Rabi-coupled bosons on the fishbone chain at filling 1

Each site of the infinite fishbone chain (a backbone of A sites, each with two B sites hanging from it) holds any number of bosons a and b, with n = n_a + n_b. An A site (1/3 of all) has 2 backbone bonds and 2 side bonds, and a B site has 1 side bond.
H = −Σ_backbone K_ij − Σ_side K_ij + Σ u_i, with K_ij = a_i†a_j + b_i†b_j + h.c. and u = 2n_a(n_a − 1) + 2n_b(n_b − 1) + 8n_a n_b − (1/3)(a†b + b†a).
Bound e, the lowest energy per site at mean density ⟨n⟩ = 1.

Bounds and percentage ranges are rounded outwards (lower ends down, upper ends up), and the tail's coefficients down. Gaps and other percentages come from the printed numbers.

Anderson's bound writes H as a sum of overlapping cluster Hamiltonians h, each at least its lowest level. Single bonds need no chemical potential here. Each h conserves N = Σ n, so small N can be diagonalized (levels at or near the minimum are rounded down, to certified floors). For the tail of large N, h is bounded by a sum of one-site floors, since ±K_ij ≤ n_i + n_j, and minimizing over the composition, with a†b + b†a ≤ n, gives u ≥ 2n² − (7/3)n.
A backbone bond has h = −K₁₂ + ¼(u₁ + u₂). On |b, b⟩, |a, b⟩, |a, a⟩, |b², 0⟩, |ab, 0⟩, |a², 0⟩ (symmetrized) it is [0, −(1/12)√2, 0, −2, 0, 0; −(1/12)√2, 0, −(1/12)√2, 0, −2, 0; 0, −(1/12)√2, 0, 0, 0, −2; −2, 0, 0, 1, −(1/12)√2, 0; 0, −2, 0, −(1/12)√2, 2, −(1/12)√2; 0, 0, −2, 0, −(1/12)√2, 1]. For N = 0…4 the lowest levels are 0, −1.083, −1.631, −1.6794, −1.271. For whole n the floor is 0.5n² − (19/12)n ≥ n − 3.25 on each end, so h ≥ N − 6.5, which is at least −1.5 from N = 5 on.
A side bond, from A to B, has h = −K₁₂ + ¼u₁ + u₂. For N = 0…4 the lowest levels are 0, −1.216, −1.4963, −0.836, 0.58. For whole n the floor is 0.5n² − (19/12)n ≥ 2n − 19/3 on A and 2n² − (10/3)n ≥ 2n − 10/3 on B, so h ≥ 2N − 29/3, which is at least 0.3333 from N = 5 on.
So e ≥ 1/3 × (−1.6794) + 2/3 × (−1.4963) ≥ −1.558.

For the star of bonds around an A site, let h be 0.79u − 0.67n at the centre, plus the mean of 0.21u + 0.03n − K over its 2 backbone neighbours, plus the mean of 2u − 1.28n − 2K over its 2 side neighbours. For N = 0…8 the lowest levels are 0, −2.472, −4.079, −4.983, −5.426, −5.6284, −5.623, −5.442, −5.081, and none is below −4.534 from there to N = 13. For whole n the floor is 1.58n² − (827/150)n ≥ 1.17n − 7.0467 on the centre, 0.21n² − 0.73n ≥ 1.17n − 4.25 on each of 2 tips and 2n² − (298/75)n ≥ 1.17n − 943/300 on each of 2 tips, so h ≥ 1.17N − 21.834, which is at least −5.454 from N = 14 on. The stars add up to H with u replaced by u − 0.64n, so e ≥ 0.64 + 1/3 × (−5.6284) ≥ −1.237.

Trial states bound e from above. The best Gutzwiller product of one-site states that was found has probabilities P(0), P(1), … ≈ 0.153, 0.513, 0.284, 0.047, 0.003, <0.001, … with |⟨a⟩| = 1.02 and |⟨b⟩| = 0.22 on A, and 0.200, 0.720, 0.078, 0.002, <0.001, … with |⟨a⟩| = 0.68 and |⟨b⟩| = 0.24 on B. From its unrounded amplitudes, on-site energy 0.675 and hopping −1.723 give e ≤ −1.048. Products of clusters of 2 and 1 sites, holding 1/2 of the side bonds, give −1.079. Matrix-product states of bond dimension 2, 4 and 8 give −1.137, −1.155 and −1.158.

In the table, a cluster's bonds first have equal weights within a class, each with its share of its ends. Then each u, n and bond gets its own weight. The chemical potential is optimized for every entry. Sectors up to the listed N are certified one by one, on symmetric states, which hold the lowest level by Perron–Frobenius. An asterisk means that the tail's floor is reached, so a higher N could do better. Gaps from the reweighted bounds to −1.158 are relative to T = 1.73, the size of the hopping energy in the matrix-product state.
clusters | sites | N ≤ | states in the largest sector | e ≥ (equal) | e ≥ (reweighted) | gap | seconds
bonds | 2, 2 | 18 | 1330 | −1.558 | −1.465 | 18% | 1
pairs of adjacent bonds of one class | 3, 3 | 8 | 671 | −1.413 | −1.390 | 13% | 0.4
stars | 5 | 13 | 138644 | −1.237 | −1.236* | 4.5% | 40

For the stars, leaving the weights of n or of u unoptimized gives −1.237 or −1.237. With all weights free, also making equivalent sites agree on every P(n) up to n = 4 adds nothing visible. Thus −1.236 ≤ e ≤ −1.158, and the Gutzwiller bound is too high by 6.3% to 11% of T.

With the hopping scaled by s, using reweighted pairs of adjacent bonds of one class:
s | e ≥ | Gutzwiller e ≤
1/4 | −0.407 | −0.333
1/2 | −0.623 | −0.402
3/4 | −0.958 | −0.662
5/4 | −1.887 | −1.511
3/2 | −2.409 | −2.022
2 | −3.543 | −3.131
As e is concave in s, the true hopping energy at s = 1 is at least (−3.543 + 1.158)/1 = −2.385 and at most (−1.158 + 0.623)/0.5 = −1.07.